Bound states of a waveguide junction with three leads

· · A B · C · ·
· · D E F G H I
· · J K · L · ·
· M N · · O · ·
← P · · · Q R ·
· S T · · · ↓ ·
· · ↓ · · · · ·

A to T are unit squares. Each arrow continues its row or column to infinity. With hard walls, bound the eigenvalues λₙ of −∇² below the continuum.

Bounds are rounded outwards (lower ones down, upper ones up). Gaps and binding energies come from the printed numbers.

The leads are 1 wide, so the continuum's edge is π² = 9.869604. Cutting off the leads and separating these pieces, with Neumann conditions on all sides that aren't entirely wall, can only lower any level that lies below the edge:

piece | size | hard on | levels/π²
ABDE | 2×2 | left, top | (1/4)² + (1/4)² = 1/8; (1/4)² + (3/4)² = 5/8; (3/4)² + (1/4)² = 5/8; too high: (3/4)² + (3/4)² = 9/8
C | 1×1 | left, right, top | too high: 1 + (1/2)² = 5/4
F | 1×1 | bottom, top | too high: 0 + 1 = 1
G | 1×1 | no side | 0 + 0 = 0; too high: 0 + 1 = 1
HI | 2×1 | right, bottom, top | too high: (1/4)² + 1 = 17/16
JK, MN, QR, ST | 2×1 | left, right | (1/2)² + 0 = 1/4; too high: 1 + 0 = 1
LO | 1×2 | left, right | too high: 1 + 0 = 1
P | 1×1 | right | (1/2)² + 0 = 1/4; too high: (1/2)² + 1 = 5/4

With nine values below 1, at most nine levels lie there. Hard walls around ABDEJK (2×3, with 13/36 and 25/36) prove at least two.

Cut each lead off. A hard wall at the cut raises the levels. A Robin wall with the coefficient κ = √(t − ε), where t is that lead's threshold, can only lower any level that lies below the energy ε. With ε at the edge, finite elements (Lehmann–Goerisch from below, Ritz from above) bracket the count:

lead kept, in widths | Robin levels ≥ | hard levels ≤ | count | time
0 | 3.218, 6.080, 6.443, 6.538, 7.704, 8.059, 8.803, 9.625, 10.81 | 3.219, 6.416, 6.539, 8.460, 9.079, 9.395, 9.694, 11.35 | 7 to 8 | 1.0 s
1/2 | 3.218, 6.407, 6.537, 7.102, 8.327, 8.566, 8.935, 9.687, 10.67 | 3.219, 6.412, 6.539, 7.563, 8.720, 8.770, 9.250, 10.40 | 7 to 8 | 1.0 s
3/2 | 3.218, 6.409, 6.537, 7.300, 8.498, 8.644, 9.042, 9.721, 10.36 | 3.219, 6.410, 6.539, 7.321, 8.541, 8.662, 9.098, 9.891 | 7 to 8 | 1.3 s

Putting ε at each level gives the lower bounds below, and trial tails that decay at the rate κ give the upper ones. Binding is the edge minus the upper bound.

n | κ | lower | upper | binding/edge | gap/binding
1 | 2.578 | 3.21806 | 3.21808 | 67.4% | 0.00030%
2 | 1.859 | 6.40953 | 6.40966 | 35.1% | 0.0038%
3 | 1.824 | 6.53785 | 6.53837 | 33.8% | 0.016%
4 | 1.599 | 7.31044 | 7.31077 | 25.9% | 0.013%
5 | 1.161 | 8.51914 | 8.51932 | 13.7% | 0.013%
6 | 1.102 | 8.65331 | 8.65349 | 12.3% | 0.015%
7 | 0.8946 | 9.06874 | 9.06895 | 8.11% | 0.026%
8 | 0.3246 | 9.76399 | 9.76412 | 1.07% | 0.12%

So exactly eight levels lie below the edge, and the hard walls miss one. The maps give the trial probabilities in percent (uncertified), with the sign of ψ, or ± where both signs matter.

n = 1, with under 1% in the leads:
 ·  8  9  · <1  ·  ·
 · 26 35  1 <1 <1 <1
 · 11 10  · <1  ·  ·
<1 <1  ·  · <1  ·  ·
<1  ·  ·  · <1 <1  ·
<1 <1  ·  ·  ·  ·  ·

n = 2, with under 1% in the leads:
  · −15 −17   ·  <1   ·   ·
  ·  ±8  ±8  <1  −1  <1  <1
  · +28 +16   ·  <1   ·   ·
 +1  +5   ·   ·  <1   ·   ·
 +1   ·   ·   ·  <1  <1   ·
 <1  <1   ·   ·   ·   ·   ·

n = 3, with under 1% in the leads (rounding makes the sum 99%):
  ·  −1  −1   ·  +7   ·   ·
  ·  <1  <1  +8 +66  +8  <1
  ·  <1  <1   ·  +8   ·   ·
 <1  <1   ·   ·  <1   ·   ·
 <1   ·   ·   ·  <1  <1   ·
 <1  <1   ·   ·   ·   ·   ·

n = 4, with 11% in the leads:
  ·  +1  +1   ·  <1   ·   ·
  ·  <1  <1  <1  <1  <1  <1
  ·  <1  −1   ·  <1   ·   ·
+14  +4   ·   ·  <1   ·   ·
+46   ·   ·   ·  <1  <1   ·
+16  +6   ·   ·   ·   ·   ·

n = 5, with 13% in the leads:
  ·  <1  <1   ·  <1   ·   ·
  ·  <1  <1  <1  <1  <1  <1
  ·  <1  <1   ·  +1   ·   ·
 <1  <1   ·   · +11   ·   ·
 <1   ·   ·   · +37 +38   ·
 <1  <1   ·   ·   ·   ·   ·

n = 6, with 5% in the leads:
  ·  +8  +2   ·  <1   ·   ·
  ·  +4 −15  −4  <1  <1  <1
  ·  +7  −4   ·  <1   ·   ·
+10 +17   ·   ·  <1   ·   ·
 ±2   ·   ·   ·  <1  <1   ·
−10 −12   ·   ·   ·   ·   ·

n = 7, with 12% in the leads:
  ·  −5  ±1   ·  <1   ·   ·
  ·  −9 +19  +7  −1  <1  <1
  ·  −5  ±2   ·  <1   ·   ·
 +6  +1   ·   ·  <1   ·   ·
 +4   ·   ·   ·  <1  <1   ·
 −9 −19   ·   ·   ·   ·   ·

n = 8, with 35% in the leads:
  ·  ±1  +3   ·  <1   ·   ·
  ·  −8  ±6  +3  <1  <1  <1
  ·  ±4  <1   ·  <1   ·   ·
 +7 +18   ·   ·  <1   ·   ·
 −7   ·   ·   ·  <1  <1   ·
 ±1  +7   ·   ·   ·   ·   ·